Lehmann's and Ritz's bounds from two functions for a quartic single well

A particle on the line has H = −d²/dx² + V with V = 2x⁴ + x²/2 − x/2 (ħ²/2m = 1). E₀ < E₁ < … are its levels. Enclose E₀ and E₁ with 2 × 2 matrices.

Bounds, including those on roots, are rounded outwards (lower ones down, upper ones up). Percentage gaps come from the rounded numbers as printed.

The harmonic potential V₀ = 4x² − 2x/5 has levels eₙ = 2(2n + 1) − 1/100. Since
  V − V₀ + 5/3 = 2x⁴ − 7x²/2 − x/10 + 5/3 = 2(x² − 9/10)² + (1/10)(x − 1/2)² + 13/600 ≥ 0
min–max gives E₂ ≥ 999/100 − 5/3 = 2497/300 > 33/4.

Put K = H − 33/4, and take χ₁ = φ = e^(−5x²/4) and χ₂ = xφ. Then Kχ₁ = (2x⁴ − 23x²/4 − x/2 − 23/4)φ and Kχ₂ = (2x⁵ − 23x³/4 − x²/2 − 3x/4)φ. Averaging over the normalized φ², x is Gaussian with mean 0 and variance 1/5, so ⟨x⟩ = 0, ⟨x²⟩ = 1/5, ⟨x³⟩ = 0, ⟨x⁴⟩ = 3/25, ⟨x⁵⟩ = 0, ⟨x⁶⟩ = 3/25, ⟨x⁷⟩ = 0, ⟨x⁸⟩ = 21/125, ⟨x⁹⟩ = 0 and ⟨x¹⁰⟩ = 189/625. Then
  A₁₁ = (χ₁, Kχ₁) = ⟨2x⁴ − 23x²/4 − x/2 − 23/4⟩ = 6/25 − 23/20 − 23/4 = −333/50
  A₁₂ = (χ₁, Kχ₂) = ⟨2x⁵ − 23x³/4 − x²/2 − 3x/4⟩ = −1/10
  A₂₂ = (χ₂, Kχ₂) = ⟨2x⁶ − 23x⁴/4 − x³/2 − 3x²/4⟩ = 6/25 − 69/100 − 3/20 = −3/5
  B₁₁ = (Kχ₁, Kχ₁) = ⟨4x⁸ − 23x⁶ − 2x⁵ + 161x⁴/16 + 23x³/4 + 531x²/8 + 23x/4 + 529/16⟩ = 84/125 − 69/25 + 483/400 + 531/40 + 529/16 = 45457/1000
  B₁₂ = (Kχ₁, Kχ₂) = ⟨4x⁹ − 23x⁷ − 2x⁶ + 321x⁵/16 + 23x⁴/4 + 301x³/8 + 13x²/4 + 69x/16⟩ = −6/25 + 69/100 + 13/20 = 11/10
  B₂₂ = (Kχ₂, Kχ₂) = ⟨4x¹⁰ − 23x⁸ − 2x⁷ + 481x⁶/16 + 23x⁵/4 + 71x⁴/8 + 3x³/4 + 9x²/16⟩ = 756/625 − 483/125 + 1443/400 + 213/200 + 9/80 = 10653/5000
and the overlaps are S = [[1, 0], [0, 1/5]]. A is negative definite, with determinant 1993/500.

Write E = 33/4 − s. Ritz's det(A + sS) = 0 is 100s² − 966s + 1993 = 0, with roots of at least 6.673 and 2.986. Lehmann's det(B + sA) = 0 is 19930000s² − 206219980s + 478203421 = 0, with roots of at most 6.839 and 3.509. The latter is Ritz's method for 1/K on the vectors Kχ, and gives lower bounds on E₀ and E₁, since K has no third negative level.

So 1.411 ≤ E₀ ≤ 1.577 and 4.741 ≤ E₁ ≤ 5.264, gaps of 4.5% and 14% of the numerical spacing. The uncertified numerical values are 1.4571 and 5.1346.